The scattering parameter of the potential e^(−r³) in two dimensions, |m| = 1, bounded by its Born series

In the continuum in two dimensions, H = −∇² + g v(r) (ħ = 1, mass ½), with v(r) = e^(−r³). At zero energy and |m| = 1 the radial function R approaches r − a/r. How tightly do N Born terms confine a at g = −5.6 and g = 20, and what changes with |m| = 2?

Bounds are rounded outwards (lower ones down, upper ones up), as is the limit on the eigenvalues x, but coefficients in formulas go to the nearest. Percentages, except shares of μ, come from the printed numbers.

In the Born series a = m₀g − m₁g² + m₂g³ − …, each order inserts v and the zero-energy Green function min(r, s)/(2 max(r, s)) once more. Piecewise Taylor polynomials enclose these nested integrals in 0.3 s:

m₀ = ∫ r³ v dr/2 ≈ 0.1488299
m₁ ≈ 0.01864716, m₂ ≈ 0.002580432, m₃ ≈ 0.0003632430, m₄ ≈ 0.00005131638, m₅ ≈ 7.255420×10⁻⁶, m₆ ≈ 1.026004×10⁻⁶

These are moments of a positive measure μ on the eigenvalues x of the Birman–Schwinger kernel K = √v (−∇²)⁻¹ √v, and a = ∫ g dμ/(1 + gx). Here Tr K ≈ 0.22569 and Tr K² ≈ 0.021432, which exceeds each x², so 0 < x < 1/6.8. For g > −6.8, Jensen's inequality for dμ shows that 0.148830g/(1 + 0.125292g) is below a for repulsion and above it for attraction. For x dμ it gives a ≤ 0.148830g − 0.0186472g²/(1 + 0.138382g). For (1 − 6.8x)dμ, whose mean is (m₁ − 6.8m₂)/(m₀ − 6.8m₁) ≈ 0.0499436, it gives a ≥ 0.0333583g/(1 + 0.0499436g) + 0.115472g/(1 + 5g/34). With m₀m₂ − m₁² ≈ 0.000036329, m₀m₃ − m₁m₂ ≈ 5.9437×10⁻⁶ and m₁m₃ − m₂² ≈ 1.1482×10⁻⁷, the two-point Gauss rule sharpens the first formula to (0.148830g + 0.00570254g²)/(1 + 0.163608g + 0.00316055g²). Decimals are shown rounded, while these formulas, the Born sums and the bounds use unrounded ones. The tables use such rules for N moments, fixing nodes at the ends of the range as needed (Radau, Lobatto), and gaps are relative to a as found by direct integration.

At g = −5.6 the sector has no bound state, since 5.6 < 6.8:
N | Born sum | lower | upper | gap
1 | −0.8334 | −4.73 | −0.83 | 109%
2 | −1.418 | −4.15 | −2.79 | 38%
3 | −1.871 | −3.93 | −3.43 | 14%
4 | −2.229 | −3.78 | −3.5788 | 5.6%
5 | −2.511 | −3.615 | −3.58622 | 0.80%
6 | −2.735 | −3.5888 | −3.586703 | 0.058%
7 | −2.912 | −3.586771 | −3.58671535 | 0.0016%
Direct integration (uncertified) gives −3.58671577, so the four-term sum misses by 38% and the Gauss rule by 0.22%.

At g = 20 the series diverges, its radius being below m₀/m₁ ≈ 7.981:
N | Born sum | lower | upper | gap
1 | 2.977 | 0.755 | 2.98 | 233%
2 | −4.482 | 0.849 | 1.085 | 25%
3 | 16.16 | 0.919 | 0.997 | 8.2%
4 | −41.96 | 0.9496 | 0.975 | 2.7%
5 | 122.3 | 0.9508 | 0.95373 | 0.31%
6 | −342.1 | 0.953070 | 0.95353 | 0.048%
7 | 971.2 | 0.953081 | 0.9531130 | 0.0034%
Direct integration (uncertified) gives 0.9531091, so the upper bound has 86% of the slack at N = 4.

With |m| = 2, R approaches r² − a/r²:
m₀ = ∫ r⁵ v dr/4 = 1/12 ≈ 0.08333333
m₁ ≈ 0.003010141, m₂ ≈ 0.0001418411, m₃ ≈ 7.135628×10⁻⁶
Now Tr K ≈ 0.11284 and Tr K² ≈ 0.0032520, so 0 < x < 1/17.5. For g > −17.5, 0.0438797g/(1 + 0.0172209g) + 0.0394536g/(1 + 2g/35) ≤ a ≤ 0.0833333g − 0.00301014g²/(1 + 0.0471211g). At g = −5.6 that is −0.5969 ≤ a ≤ −0.59490, around the integrated −0.595833, a gap of 0.34% instead of 14%. The Gauss rule (0.0833333g + 0.00205404g²)/(1 + 0.0607702g + 0.000493029g²) gives a ≤ −0.595797. Numerically, the largest x is 1/19.27 instead of 1/7.071, and its share of μ 60% instead of 86%.